Random isotopes in a harmonic square lattice: the zero-point energy

Atoms of mass 1 on an infinite square lattice move in two dimensions. A spring along the unit vector d costs ½K(d·(x_i − x_j))², with K = 4 to first neighbours (2 springs per atom) and K = 1 to second neighbours (2 springs per atom). Independently, with probability 1/4, each atom has its mass multiplied by 1/9.
Bound the quantum ground-state energy per atom, e, with ħ = 1.

Bounds and ranges, including those in percent, are rounded outwards (lower ends down, upper ends up). Gaps and other percentages come from the printed bounds.

Let ξ = 1 or 9 be the factor on an atom's inverse mass, so that ξ_k = ⟨ξᵏ⟩ = 3, 21, 183, 1641, 14763. With D the force-constant matrix in mass-weighted coordinates, e = ½ tr √D per atom. This is 2.9834 to 2.9839 if every ξ = 1, and 8.9504 to 8.9515 if every ξ = 9. It is jointly concave in the ξ's and, as a trace norm, jointly convex in their square roots. By Jensen's inequality, the uniform crystal with ξ = 3 gives e ≤ 5.169, and that with ξ = 9/4 = ⟨√ξ⟩² gives e ≥ 4.475. The latter is also the energy of two pure domains, up to rounding.

At most μ₀ = 2 modes per atom can have ω > 0. The moments μ_k = tr Dᵏ per atom are sums over closed walks on the atoms. Staying has the matrix weight Σ K ddᵀ/m, and stepping along a spring −K ddᵀ/m. Using one atom j times brings a factor ξ_j:
μ₁ = 20ξ₁ = 60
μ₂ = 200ξ₂ + 68ξ₁² = 4812
μ₃ = 2000ξ₃ + 2040ξ₁ξ₂ = 494520
μ₄ = 20000ξ₄ + 27200ξ₁ξ₃ + 14628ξ₂² + 2568ξ₁²ξ₂ + 192ξ₁⁴ = 54704652
μ₅ = 200000ξ₅ + 340000ξ₁ξ₄ + 391400ξ₂ξ₃ + 64200ξ₁²ξ₃ + 64200ξ₁ξ₂² + 9600ξ₁³ξ₂ − 160ξ₁⁵ = 6326648520

Now 2e sums ω over the modes, and μ_k sums ω²ᵏ. By Hölder's inequality, e ≤ ½√(μ₀μ₁) ≤ 5.478 and e ≥ ½√(μ₁³/μ₂) ≥ 3.349. Polynomials that are nonnegative for ω ≥ 0 and have no odd power beyond ω, summed over the modes, do better:
(ω − 3)²(ω − 10)²(ω² + 26ω + 199) = ω⁶ − 248ω⁴ + 26191ω² − 131820ω + 179100 ≥ 0, so 263640e ≤ 179100μ₀ + 26191μ₁ − 248μ₂ + μ₃, or e ≤ 4.669.
ω(ω − 5)²(ω − 11)²(311ω³ + 9952ω² + 110801ω + 450560) = 311ω⁸ − 93837ω⁶ + 9560501ω⁴ − 457812575ω² + 1362944000ω ≥ 0, so 2725888000e ≥ 457812575μ₁ − 9560501μ₂ + 93837μ₃ − 311μ₄, or e ≥ 3.982.

Such polynomials with n double roots need the moments up to μ_2n, and the best roots are Gauss nodes. The moments are exact, from an expansion in the fluctuations of ξ with the listed number of terms.
n | μ_2n/μ_(2n−1) | terms | e ≥ | e ≤ | gap/upper bound | seconds from n − 1 to n
2 | 111 | 966 | 3.998 | 4.662 | 14% | 0.003
3 | 120 | 7846 | 4.322 | 4.586 | 5.8% | 0.01
4 | 127 | 58772 | 4.393 | 4.553 | 3.5% | 0.1
5 | 132 | 413912 | 4.428 | 4.536 | 2.4% | 0.8
6 | 136 | 2860044 | 4.466 | 4.526 | 1.3% | 8
The moments haven't caught up with the lower bound from uniform crystals, and 4.475 ≤ e ≤ 4.526.

The random mixture lies at most 1.2% above two pure domains. At other probabilities, with n = 5 or the domains for the lower bound:
probability | μ₁ | μ₂ | e ≥ | e ≤ | excess over domains
0.1 | 36 | 2020.32 | 3.580 (domains) | 3.616 | at most 1.1%
0.5 | 100 | 9900 | 5.966 (domains) | 6.042 | at most 1.3%
0.75 | 140 | 15532 | 7.458 (domains) | 7.516 | at most 0.77%
0.9 | 164 | 19172.32 | 8.353 (domains) | 8.387 | at most 0.40%